Elementary eigenfunctions of BLi⁷⁺ at E = −1/2

An electron in ℝ³ has H = −½Δ − 5/r_A − 3/r_B in atomic units, with A and B fixed R apart. In ξ = (r_A+r_B)/R and η = (r_B−r_A)/R, some eigenfunctions are an exponential times a polynomial. At which distances does that happen for axial angular momentum 1 and energy −1/2? Which levels are these, and what bounds follow at other R?

Bounds are rounded outwards (lower ones down, upper ones up). Slacks come from the printed bounds.

Put p = (1/2)R and ψ = (x+iy)f(ξ)g(η), with AB along z. Then 2r_Ar_B(H + 1/2) acts on fg as X + Y, where
X = −(ξ²−1)∂² − 4ξ∂ + p²(ξ²−1) − 16pξ and Y = −(1−η²)∂² + 4η∂ + p²(1−η²) − 4pη,
the last coefficients being R times the charges' sum 8 and difference 2. A solution needs Xf = αf and Yg = −αg. With s = ξ − 1, X acts as follows on the powers of s that multiply e^(−ps):
1 → −12p − 12ps,
s → −4 + (−8p − 4)s − 10ps²,
s² → −12s + (−4p − 10)s² − 8ps³,
s³ → −24s² − 18s³ − 6ps⁴,
s⁴ → −40s³ + (4p − 28)s⁴ − 4ps⁵,
s⁵ → −60s⁴ + (8p − 40)s⁵ − 2ps⁶,
s⁶ → −84s⁵ + (12p − 54)s⁶.
So it keeps polynomials of degree 6. In w = −η − 1, −Y has the same form, and keeps those of degree 0:
1 → 0.

The constant forces α = 0. The leading minors of minus the 7×7 tridiagonal matrix are
12p,
96p²,
384p³ − 480p²,
−11520p³ − 8640p²,
−46080p⁴ − 172800p³ − 241920p²,
368640p⁵ + 2304000p⁴ − 2903040p³ − 9676800p²,
−4423680p⁶ + 188282880p⁴ − 522547200p².
The last vanishes, for p ≠ 0, exactly when 16p⁴ − 681p² + 1890 = 0. That has 2 positive roots. The zeros of f on ξ > 1 and of g on |η| < 1 then say which level it is, by Sturm's theorem, and it is named after its united-atom limit.

p ≈ 1.728, R₀ in [3.4552, 3.4553], α = 0: f ≈ (ξ+0.74)(ξ−1.28)(ξ−1.90)(ξ−2.85)(ξ−4.19)(ξ−6.16)e^(−pξ) has 5 nodes and g ≈ e^(pη) has no node, so this is 7pπ.
p ≈ 6.291, R₀ in [12.582, 12.583], α = 0: f ≈ (ξ+0.93)(ξ+0.73)(ξ−1.07)(ξ−1.26)(ξ−1.56)(ξ−2.05)e^(−pξ) has 4 nodes and g ≈ e^(pη) has no node, so this is 6pπ.

By the virial theorem the product RE falls along a level as R grows. So (−1/2)R₀/R is a lower bound at every R < R₀, and an upper bound at every R > R₀. Here it is beside enclosures from long Laguerre and Legendre series with proved tails, the slack being its distance from their nearer end:
level | R | bound | enclosure | slack/(−E)
7pπ | 3.3 | E ≥ −0.5236 | [−0.5041, −0.5040] | 3.9%
7pπ | 3.5 | E ≤ −0.4936 | [−0.4989, −0.4988] | 1.0%
6pπ | 12 | E ≥ −0.5243 | [−0.5049, −0.5048] | 3.8%
6pπ | 13 | E ≤ −0.4839 | [−0.4968, −0.4967] | 2.6%